Bosons at fillings 1/2, 3/2 and 6 of the lowest Landau level, with V₀ = 1, V₂ = 0.5, V₄ = 0.3 and V₆ = 0.1

Spinless bosons on the infinite plane are confined to the lowest Landau level, with ν particles per flux quantum. A pair with relative angular momentum m costs Vₘ, with V₀ = 1, V₂ = 0.5, V₄ = 0.3 and V₆ = 0.1, and all others zero. We bound e, the least energy per particle, in this projected model.

Bounds are rounded outwards: lower ones down, and upper ones (the trial states' energies) up. Gaps and percentages come from the printed numbers.

The guiding centres Rⱼ have a structure factor s = ⟨|Σⱼ exp(ik·Rⱼ)|²⟩/N ≥ 0, averaged over angles and without the mean density's peak. Write x = k² and [f] = ∫s f exp(−x/2) dx. A particle has on average aₘ = 2ν − 2(−1)ᵐ + [Lₘ] ≥ 0 partners of relative angular momentum m, with Laguerre's Lₘ(x). The statistics make aₘ = 0 for odd m. With U = L₀ + 0.5L₂ + 0.3L₄ + 0.1L₆ = 19/10 − (14/5)x + (19/10)x² − (8/15)x³ + (3/40)x⁴ − (1/200)x⁵ + (1/7200)x⁶, e = ½ΣVₘaₘ = 1.9ν − 1.9 + [U]/2. Since s ≥ 0, any W ≤ U has [W] ≤ [U]. A certificate is a W whose moment the constraints bound from below. Interval arithmetic proves each inequality for all x > 0.

ν = 1/2.
W = −0.6L₁ − 0.33L₃ + 0.04L₄ − 0.15L₅ + 0.01L₆ = −1.03 + 2.12x − 2.1x²/2 + 1.47x³/6 − 0.56x⁴/24 + 0.09x⁵/120 + 0.01x⁶/720 ≤ U

x | 0.5 | 1 | 1.6 | 4 | 6.2 | 10 | 15.2
U | 0.913 | 0.537 | 0.541 | 1.616 | 3.373 | 19.46 | 185
W | −0.203 | 0.262 | 0.533 | 1.182 | 3.324 | 15.73 | 183

So [W] = 2.26 + 2.06ν + 0.04a₄ + 0.01a₆, and e ≥ −0.95 + 1.645 = 0.695.

ν = 3/2.
W = −0.55L₁ − 0.38L₃ − 0.16L₅ = −1.09 + 2.49x − 2.74x²/2 + 1.98x³/6 − 0.8x⁴/24 + 0.16x⁵/120 ≤ U

x | 0.5 | 1 | 1.5 | 2 | 4 | 6.6 | 10 | 14.9
U | 0.9129 | 0.5368 | 0.5183 | 0.6822 | 1.616 | 4.026 | 19.46 | 162
W | −0.1483 | 0.3280 | 0.5176 | 0.5593 | 0.9020 | 3.989 | 16.81 | 160

So [W] = 2.18 + 2.18ν, and e ≥ 0.95 + 2.725 = 3.675.

ν = 6. Use the same certificate.

So [W] = 2.18 + 2.18ν, and e ≥ 9.5 + 7.63 = 17.13.

From above, a condensate with one vortex in each cell of area 2π has e = νΣU(G²) exp(−G²/2), over all reciprocal vectors. The triangular lattice's first shells, of six each, have G² = 4π/√3 times 1, 3 and 4, where U = 5.469, 2517 and 21730. The table sums all shells, unrounded. Laughlin's 1/p state has aₘ = 0 for m < p, so its energy is at most the largest that the constraints then allow.

State | ν = 1/2 | ν = 3/2 | ν = 6
triangular vortex lattice | 1.57 | 4.69 | 18.73
square vortex lattice | 1.55 | 4.65 | 18.57
Laughlin fluid | 1.53 (1/2) | – | –
domains of Laughlin's 1/2 and a vortex lattice | – | 5.16 (lattice at ν = 7/4) | –

Optimized lower bounds follow, first from the pair constraints up to a given m, and last with one group of them left out.

Constraints | ν = 1/2 | ν = 3/2 | ν = 6 | Time
m ≤ 6 | 0.71 | 3.70 | 17.20 | 0.03 s
m ≤ 7 | 0.71 | 3.70 | 17.20 | 0.04 s
m ≤ 11 | 0.84 | 3.91 | 17.77 | 0.05 s
m ≤ 15 | 0.84 | 3.91 | 17.78 | 0.07 s
m ≤ 19 | 0.84 | 3.91 | 17.79 | 0.08 s
m ≤ 19 without the statistics' zeros | 0 | 0.94 | 9.49 | –
m ≤ 19 without aₘ ≥ 0 | 0.82 | 3.91 | 17.78 | –

With gaps relative to the best trial energy:
At ν = 1/2, 0.84 ≤ e ≤ 1.53 (45%).
At ν = 3/2, 3.91 ≤ e ≤ 4.65 (16%).
At ν = 6, 17.79 ≤ e ≤ 18.57 (4.2%).

The first amplitudes at the relaxations' optima are uncertified, and 0 means under 0.0005.

m | 0 | 2 | 4 | 6
ν = 1/2: aₘ with pair constraints | 1.51 | 0.08 | 0 | 1.41
ν = 3/2: aₘ with pair constraints | 5.80 | 2.26 | 0 | 8.98
in the best trial state | 3.54 | 8.48 | 3.38 | 4.86
ν = 6: aₘ with pair constraints | 25.18 | 11.19 | 4.16 | 35.67
in the best trial state | 14.16 | 33.92 | 13.54 | 19.45